Band minimum with Rashba spin–orbit coupling and a Zeeman term, in a hexagonal lattice with plane group p6

A spin-½ particle in the infinite plane has H = p² + 0.3 p₁σy − 0.3 p₂σx + 0.05 σz + V, where p₁ and p₂ are the components of −i∇ along ∇x and across it (on the side of ∇y), and

V = −0.8 C₁ − 0.5 C₂
C₁ = cos x + cos y + cos(x − y)
C₂ = cos(3x − 2y) + cos(2x + y) + cos(x − 3y)

The coordinates are the phases bᵢ·r of the cell's reciprocal basis, so ∇² = ∂x² + ∂x∂y + ∂y², with energies in units of ħ²b₁²/2m. Reciprocal vectors G = (h, j) have integer entries, and |G|² = h² + hj + j². Bound its least energy E₁ over all Bloch vectors.

Bounds are rounded outwards (lower ones down, upper ones up), and squared distances are rounded up. Percentages come from the printed numbers.

Term by term, V ≥ v = −(0.8×3 + 0.5×3) = −3.9. First bound E₀, the least energy of p² + V, whose eigenfunction is positive and so fully symmetric.

function | t = p² | mean square
f₁ = 1 | 0 | 1
f₂ = cos x + cos y + cos(x − y) | 1 | 3/2
f₃ = cos(2x − y) + cos(x − 2y) + cos(x + y) | 3 | 3/2
f₄ = cos 2x + cos 2y + cos(2x − 2y) | 4 | 3/2
f₅ = cos(3x − y) + cos(2x − 3y) + cos(x + 2y) | 7 | 3/2
f₆ = cos(3x − 2y) + cos(2x + y) + cos(x − 3y) | 7 | 3/2
f₇ = cos 3x + cos 3y + cos(3x − 3y) | 9 | 3/2
f₈ = cos(4x − 2y) + cos(2x − 4y) + cos(2x + 2y) | 12 | 3/2
f₉ = cos(4x − 3y) + cos(3x + y) + cos(x − 4y) | 13 | 3/2

C₁f₁ = f₂
C₂f₁ = f₆
Vf₁ = −0.8 f₂ − 0.5 f₆
C₁f₂ = (3/2) f₁ + f₂ + f₃ + (1/2) f₄
C₂f₂ = (1/2) f₃ + (1/2) f₄ + (1/2) f₅ + (1/2) f₇ + (1/2) f₈ + (1/2) f₉
Vf₂ = −1.2 f₁ − 0.8 f₂ − 1.05 f₃ − 0.65 f₄ − 0.25 f₅ − 0.25 f₇ − 0.25 f₈ − 0.25 f₉

Orthogonal to f₁ and f₂, p² + V ≥ t + v ≥ 3 − 3.9 = −0.9. So E = −1.814 is a lower bound if the Schur complement of p² + V − E on f₁ and f₂ is nonnegative. Each other function lowers that by at most the product of its couplings over t + v − E, which leaves [[a, b], [b, c]], with
a = 1.814 − 0.375/4.914 ≥ 1.7376
c = 3.021 − 1.65375/0.914 − 0.63375/1.914 − 0.09375/4.914 − 0.09375/6.914 − 0.09375/9.914 − 0.09375/10.914 ≥ 0.8298
b = −1.2
As a > 0 and ac ≥ b², E₀ ≥ −1.814. From above, f₁ + u f₂ has energy (−2.4 u + 0.3 u²)/(1 + 1.5 u²), and u = 0.74 gives E₀ ≤ −0.884. More functions give −1.18920 ≤ E₀ ≤ −1.18919.

Without V the least energy is min [p² − √(0.09 p² + 0.0025)] = −0.05, so E₁ ≥ −3.9500. Multiplying the minimizing spinor plane wave by that eigenfunction gives E₁ ≤ E₀ − 0.05 ≤ −1.2391. Completing squares, H = (p₁ + 0.15σy)² + (p₂ − 0.15σx)² − 0.045 + 0.05σz + V. A gauge field, even a matrix one, can't bring the kinetic energy below that of the spinor's modulus, so this diamagnetic inequality gives E₁ ≥ E₀ − 0.045 − 0.05 ≥ −1.2842. Or give a share s of p² to the spin terms and the rest to V, and add the two parts' least energies. These rows include the best of s = 0.1, 0.2, …, 0.9:

s | spin part ≥ | lattice part ≥ | E₁ ≥
0.2 | −0.1181 | −1.3816 | −1.4997
0.4 | −0.0674 | −1.6277 | −1.6951

V's symmetries, with the spin turned to match, leave 1/6 of the zone, a triangle with corners Γ = (0, 0), K′ = (2/3, −1/3) and K = (1/3, 1/3). Keep 374 spinor waves, and use H ≥ p² − 0.3 |p| − 3.95 on the rest, with |p| ≥ |G| − max |k|, in a Schur complement at energy 0.4, to get a lower matrix. Cut the domain into cells, and let μ be the lower matrix's least eigenvalue at k, which is at most the lowest band there. For any point c, μ − |k − c|² is concave in k, so its least value at the corners bounds the whole cell. With rounded entries, eight triangles give E₁ ≥ −1.3000:

corners | μ there | c | squared distance to c | least difference
Γ, (1/6, −1/12), (1/6, 1/6) | −1.2792, −1.2786, −1.2774 | (0.08, 0.08) | 0.0192, 0.0201, 0.0226 | −1.3000
(1/6, −1/12), (1/3, −1/6), (1/6, 1/6) | −1.2786, −1.2774, −1.2774 | (0.25, 0) | 0.0209, 0.0209, 0.0209 | −1.2995
(1/6, 1/6), (1/3, −1/6), (1/3, 1/12) | −1.2774, −1.2774, −1.2766 | (0.25, 0) | 0.0209, 0.0209, 0.0209 | −1.2983
(1/6, 1/6), (1/3, 1/12), K | −1.2774, −1.2766, −1.2758 | (0.25, 0.25) | 0.0209, 0.0209, 0.0209 | −1.2983
(1/3, −1/6), (1/2, −1/4), (1/2, 0) | −1.2774, −1.2762, −1.2762 | (0.42, −0.08) | 0.0226, 0.0217, 0.0192 | −1.3000
(1/3, −1/6), (1/2, 0), (1/3, 1/12) | −1.2774, −1.2762, −1.2766 | (0.42, −0.08) | 0.0226, 0.0192, 0.0201 | −1.3000
(1/3, 1/12), (1/2, 0), K | −1.2766, −1.2762, −1.2758 | (0.42, 0.17) | 0.0226, 0.0217, 0.0201 | −1.2992
(1/2, −1/4), K′, (1/2, 0) | −1.2762, −1.2758, −1.2762 | (0.58, −0.17) | 0.0192, 0.0201, 0.0217 | −1.2979

Ritz's value at Γ gives E₁ ≤ −1.279152. The slack is the distance to the best upper bound, as a share of E₀ − E₁ ≈ 0.0900. Now bisect the worst cell repeatedly, each half keeping its parent's bound if that is better. Here the corner values and distances aren't rounded.

method | E₁ ≥ | slack | time
diamagnetic | −1.2842 | 5.6% | –
sharing, s = 0.2 | −1.4997 | 245% | –
one triangle | −1.3881 | 121% | 0.2 s
eight triangles | −1.2991 | 22% | 2.5 s
30 triangles | −1.2837 | 5.1% | 10 s
120 triangles | −1.27974 | 0.65% | 43 s
500 triangles | −1.279153 | 0.0011% | 150 s

So −1.279153 ≤ E₁ ≤ −1.279152. The spin terms gain between 1.79 and 1.80 times what they do without V. At other couplings:

spin–orbit terms times | E₀ − E₁ | without V | a near-best k
0.5 | [0.0600, 0.0601] | 0.0500 | (0, 0)
1 | [0.0899, 0.0900] | 0.0500 | (0, 0)
1.5 | [0.1393, 0.1405] | 0.0630 | (0, 0)